7 repelling beads joined by 8 springs

Classical beads a to g move in three dimensions. Each of the springs ab, bc, bf, bg, cd, cf, de, ef has the energy r²/2, and each of the 21 pairs of beads adds 1/r, r being their distance. Springs can cross. Enclose the lowest energy E₀.

Bounds are rounded outwards (lower ones down, upper ones up), the best c down, and energies in other dimensions up. Gaps come from the printed bounds.

For any w > 0, 1/r ≥ m(w) − wr²/2 with m = (3/2)w^(1/3), and equality at w = 1/r³. Giving each pair a weight w leaves Σ m(w) plus a quadratic form in the positions, with the matrix Ω = L − L(w), where L is the springs' graph Laplacian and L(w) that of the weights. So Ω ⪰ 0 proves E₀ ≥ Σ m(w).

Equal weights. The degrees are 1, 4, 3, 2, 2, 3, 1, and det(λ − L) = λ(λ − 1)(λ² − 7λ + 11)(λ³ − 8λ² + 16λ − 7). Its lowest nonzero root, 0.6086, must cover the eigenvalue 7w of L(w), so w = 0.08694 (rounded down) and E₀ ≥ 13.95.

Paths. There are 8, 9, 4 pairs at graph distances D = 1, 2, 3. Try w = c/D³. By Cauchy–Schwarz a pair's r² is at most D times the sum of r² along a shortest path, so it loads each spring there by c/D², shared equally among such paths. The loads, divided by c, are
ab bc bf bg: 1 + 3/4 + 2/9 = 1.9722
cd ef: 1 + 2/4 + 2/9 = 1.7222
cf de: 1 + 1/4 = 1.25
Loads up to 1 keep Ω ⪰ 0, so c ≈ 0.5070. The unrounded c gives m ≈ 1.1961, 0.5981, 0.3987 and E₀ ≥ 16.54. Testing Ω directly allows c = 0.5549, for 17.05.

Free weights. E is convex in the Gram matrix of the beads, so its minimum in 6 dimensions is easy to find, and its unrounded distances give the best w, here rounded down.
pairs | D | r | w | m
ab bg | 1 | 1.287 | 0.469 | 1.16542
bc bf | 1 | 1.293 | 0.462 | 1.15959
cd ef | 1 | 1.243 | 0.52 | 1.20622
cf | 1 | 1.023 | 0.934 | 1.46625
de | 1 | 1.105 | 0.742 | 1.35798
ac af cg fg | 2 | 2.342 | 0.0778 | 0.64035
ag | 2 | 1.826 | 0.164 | 0.82106
bd be | 2 | 2.492 | 0.0645 | 0.60156
ce df | 2 | 1.636 | 0.228 | 0.91637
ad ae dg eg | 3 | 3.504 | 0.0232 | 0.42781
Ω has the diagonal 0.165, 2.009, 0.7, 0.399, 0.399, 0.7, 0.165, and exact elimination finds only the positive pivots 0.165, 0.300, 0.388, 0.002, 0.01, 0.0009. So E₀ ≥ 18.0162. Weights of 14 digits (<0.01 s) give 18.022378, and with the best of 150 descents in 3D,
18.022378 ≤ E₀ ≤ 18.022379.

Relative to the upper bound, the gap is 23% with equal weights, 8.2% with paths, 5.4% with the best c and under 0.0001% with free weights. The relaxed optimum spans 3 dimensions (numerically), with Σx² = 12.1, 1.67, 1.13 along its principal axes. The best energies found in 1D (20.1655) and in 2D (18.0432) obey the same bound.